34 electrons in a two-dimensional parabolic dot

N = 34 electrons have H = Σ½(pᵢ² + rᵢ²) + ΣV(rᵢⱼ) on ℝ², in oscillator units, with V = 4/r for each of 561 pair distances r. The ratio of the oscillator length to the effective Bohr radius is thus 4. E is the ground-state energy.

Bounds are rounded outwards (lower ones down, upper ones up). Gaps come from the printed numbers.

Filling shells gives 2 × 1 + 4 × 2 + 6 × 3 + 8 × 4 + 10 × 5 + 4 × 6 = 134 for V = 0, of which 133 is internal. Keeping fractions x of the internal kinetic energy and y of the trap leaves 133√(xy).

Tangent: convexity in r² gives 1/r ≥ 3/(2 × 5.3) − r²/(2 × 5.3³). Over 561 pairs that uses 34 × 4/5.3³ = 0.91351 of the trap, so E ≥ 1 + 133√0.08649 + 3366/5.3, at least 675.20.

Pairs: give them 0.6 of the kinetic energy and 0.97 of the trap, as 1.2p²/34 + 0.97r²/68 + 4/r each. Its levels are certified to be at least 1.1937 if even and 1.1950 if odd, and the Young diagram [2¹⁷] allows the most even pairs, (561 − 255)/2 = 153. So E ≥ 1 + 133√(0.4 × 0.03) + 153 × 1.1937 + 408 × 1.1950 ≥ 685.76. Giving them everything, as Hall and Post do, yields 684.95.

Onsager: centre a countercharge 34 on the centre of mass, ρ = 0, with surface density ∝ √(7² − ρ²). In the plane its potential is at least 25.5π(1 − ρ²/98)/7, and its self-energy is 346.8π/7. Spreading each electron on a sphere of radius 7/√102 costs at most √102/7. As field energy is positive, ΣV + 0.93423 × ½Σρᵢ² ≥ 4 × (233.465 − 49.055) up to rounding, so E ≥ 1 + 133√0.06577 + 737.640, at least 772.74.

From above, average the C(12, 4) determinants of least quanta at internal frequency Ω. By relative quanta q, with 1/r in units of √(πΩ/2):
q | pairs | ⟨1/r⟩ | product
0 | 9617/256 | 1 | 37.566
1 | 205347/1408 | 1/2 | 72.922
2 | 142977/2816 | 1/2 | 25.387
3 | 48231/352 | 3/8 | 51.382
4 | 53435/1408 | 3/8 | 14.232
5 | 60273/704 | 5/16 | 26.755
6 | 27629/1408 | 5/16 | 6.132
7 | 12327/352 | 35/128 | 9.576
8 | 16191/2816 | 35/128 | 1.572
9 | 7875/1408 | 63/256 | 1.376
10 | 63/256 | 63/256 | 0.061
The sum is 246.961, so the energy is 1 + 66.5(Ω + 1/Ω) + 1238.079√Ω, and Ω = 0.22 gives E ≤ 898.62.

Relative to the shift 898.62 − 134, the gaps are 29% for the tangent, 28% for pairs and 16% for Onsager, so 772.74 ≤ E ≤ 898.62.

For other N:
N | free | tangent point | tangent bound | radius | Onsager | Ω | upper
17 | 48 | 4.25 | 208.88 | 5.6 | 220.02 | 0.25 | 274.31
33 | 128 | 5.25 | 642.05 | 6.95 | 732.52 | 0.22 | 853.96
35 | 140 | 5.35 | 708.99 | 7.05 | 813.74 | 0.22 | 944.14
68 | 376 | 6.65 | 2159.09 | 8.75 | 2623.43 | 0.19 | 2911.17